Stretching zero-point energy of (Z)-1-bromopropene

Consider the 8 bonds of (Z)-1-bromopropene (SMILES C/C=C\Br), leaving out all other motion: 1 is C–Br (1.905 Å, a = 1.63 Å⁻¹); 2 is C–C (1.335 Å, a = 1.86 Å⁻¹); 3 is C–C (1.496 Å, a = 1.76 Å⁻¹); 4 is C–H (1.091 Å, a = 1.93 Å⁻¹); 5 is C–H (1.098 Å, a = 1.93 Å⁻¹); 6 is C–H (1.099 Å, a = 1.92 Å⁻¹); 7 and 8 are C–H (1.104 Å, a = 1.95 Å⁻¹). With Δrᵢ a bond's extension and aᵢ its Morse parameter, let xᵢ = aᵢΔrᵢ ∈ ℝ, pᵢ = −i∂/∂xᵢ and yᵢ = 1 − exp(−xᵢ). Wilson's kinetic matrix and B3LYP/def2-SVP force constants, rounded and without couplings under 0.4%, give symmetric matrices g and f. In cm⁻¹, H = p·gp + y·fy, with

p·gp = 4.3p₁² + 9.72p₂² + 8.7p₃² + 67.5(p₄² + p₅²) + 66.8p₆² + 68.9(p₇² + p₈²) − 4.9p₁p₂ − 3.3(p₁p₄ + p₆p₇ + p₆p₈) − 5.7p₂p₃ − 5.5p₂p₄ − 4.2p₂p₅ − 4.3p₃p₅ − 3.5p₃p₆ − 3.4(p₃p₇ + p₃p₈) − 3p₇p₈,
y·fy = 28500y₁² + 71500y₂² + 40200y₃² + 38400y₄² + 36600y₅² + 36900y₆² + 34400(y₇² + y₈²) + 7100y₁y₂ + 780y₁y₄ − 350y₁y₅ + 4500y₂y₃ + 500y₂y₄ + 1000y₂y₅ − 680y₂y₆ + 1100y₃y₅ + 860y₃y₆ + 1600(y₃y₇ + y₃y₈) + 520y₇y₈.

Bound its lowest eigenvalue E. All claims are about this model, not about experiment.

Bounds, including any figure marked "at least", are rounded outwards (lower ones down, upper ones up); within lower bounds, ε and d·η/2 are rounded up, and the bonds' energies down. The percentages below come from the printed numbers.

Uncoupled, each bond would be a Morse oscillator with energy √(gᵢᵢfᵢᵢ) − gᵢᵢ/4, in all 348.996 + 831.225 + 589.213 + 1593.094 + 1554.907 + 1553.306 + 2·1522.307 = 9515.355. Since |2gᵢⱼpᵢpⱼ| ≤ ε(gᵢᵢpᵢ² + gⱼⱼpⱼ²) for ε = |gᵢⱼ|/√(gᵢᵢgⱼⱼ), and likewise for f, paying for the cross terms leaves the shares (0.524, 0.121, 0.388, 0.795, 0.829, 0.877, 0.883, 0.883) of the gᵢᵢ and (0.903, 0.857, 0.887, 0.983, 0.969, 0.981, 0.97, 0.97) of the fᵢᵢ. So E ≥ 240.24 + 268.15 + 346.09 + 1409.82 + 1394.75 + 1441.6 + 2·1409.59 = 7919.83, and with one quantum in bond 1 the next level is at least 8396.93.

Completing a square with any vector field F(x) gives p·gp ≥ div F − F·g⁻¹F. Take F = N(y − η) for a matrix N with diagonal d, so that div F = Σdᵢ(1 − yᵢ), and put η = f⁻¹d/2. What remains is a quadratic form, and

E ≥ tr N − d·η/2 whenever f − Nᵀg⁻¹N ⪰ 0.

For N = diag(196.1, 467.9, 348, 1476.2, 1452.5, 1482, 1468.2, 1468.2) that matrix has the pivots 17600, 39500, 22700, 3350, 2730, 3090, 1760, 2.83, and E ≥ 8359.1 − 75.86. The choice N = √(gf) makes the matrix vanish. Its trace is half the sum of the harmonic frequencies 625.1, 1082.7, 1697.2, 3028.8, 3100.6, 3146.0, 3166.3, 3225.9, which before their rounding is at least 9536.26. It has d = (327.69, 811.55, 571.74, 1608.30, 1570.20, 1569.32, 1538.73, 1538.73) and η = (0.00495, 0.00514, 0.00543, 0.0209, 0.0213, 0.0212, 0.0221, 0.0221), whose unrounded values give d·η/2 ≤ 88.60.

From above, take the product of exp(−bᵢ(1 − mᵢ)xᵢ + bᵢyᵢ), with b = (81.41, 85.77, 67.98, 23.85, 23.29, 23.5, 22.34, 22.34) and means ⟨y⟩ = m = (0.00533, 0.00527, 0.00566, 0.0209, 0.0213, 0.0213, 0.0221, 0.0221). Its energy is 4713.58 (kinetic) + 4714.13 (variances) + 89.17 (m·fm). Ritz's method multiplies it by polynomials in y. Each distance below is to the best opposite bound, 9447.66 or 9447.88, relative to the anharmonic correction 88.60.

method | bound | distance | time
N diagonal | ≥ 8283.24 | 1310% | 40 ms
N on bonds that meet (32 entries) | ≥ 9414.9 | 37% | 80 ms
N full (64 entries) | ≥ 9447.66 | 0.25% | 30 ms
degree 0 (1 function) | ≤ 9516.9 | 78% | 50 ms
degree 2 (45 functions) | ≤ 9452.0 | 4.9% | 70 ms
degree 4 (495 functions) | ≤ 9448.12 | 0.52% | 100 ms
degree 6 (3003 functions) | ≤ 9447.88 | 0.25% | 300 ms

Temple's inequality cannot start, since 8396.93 is 1050 below the trial energy. So 9447.66 ≤ E ≤ 9447.88 for (Z)-1-bromopropene, and the uncoupled value is too high by at least 67.

Forcing some entries of N to zero, and maximizing its trace again, shows what the 5 kinds of pair with the largest |NᵢⱼNⱼᵢ| are worth; the loss is the fall in the lower bound. Couplings are relative to the geometric mean of the diagonal, and the correlation of the y's is the Ritz state's.

pairs | bonds | in g | in f | correlation | loss
(2,3) | C–C, C–C | −0.310 | 0.042 | −0.182 | 190
(1,2) | C–Br, C–C | −0.379 | 0.079 | −0.222 | 180
(2,4) | C–C, C–H | −0.107 | 0.005 | −0.054 | 96
(2,5) | C–C, C–H | −0.082 | 0.010 | −0.045 | 61
(3,5) | C–C, C–H | −0.089 | 0.014 | −0.048 | 66

For other masses, recalculate the full N, and the Ritz value at degree 6 with b and m adapted to the new g. A deuteron on bond 4 makes g₄₄ = 36.37 and 9022.43 ≤ E ≤ 9022.66. A deuteron on bond 5 makes g₅₅ = 36.37 and 9033.70 ≤ E ≤ 9033.93. A deuteron on bond 6 makes g₆₆ = 35.99 and 9036.47 ≤ E ≤ 9036.69. A deuteron on bond 7 makes g₇₇ = 37.12 and 9044.71 ≤ E ≤ 9044.93. In this model deuterium therefore prefers bond 4 (C–H), by at least 11 cm⁻¹.

Gaps and ratios use the printed bounds unless stated. Intermediate decimals and uncertified values are each rounded from full precision. The final lower bound is that of the full N, kept to eight decimals.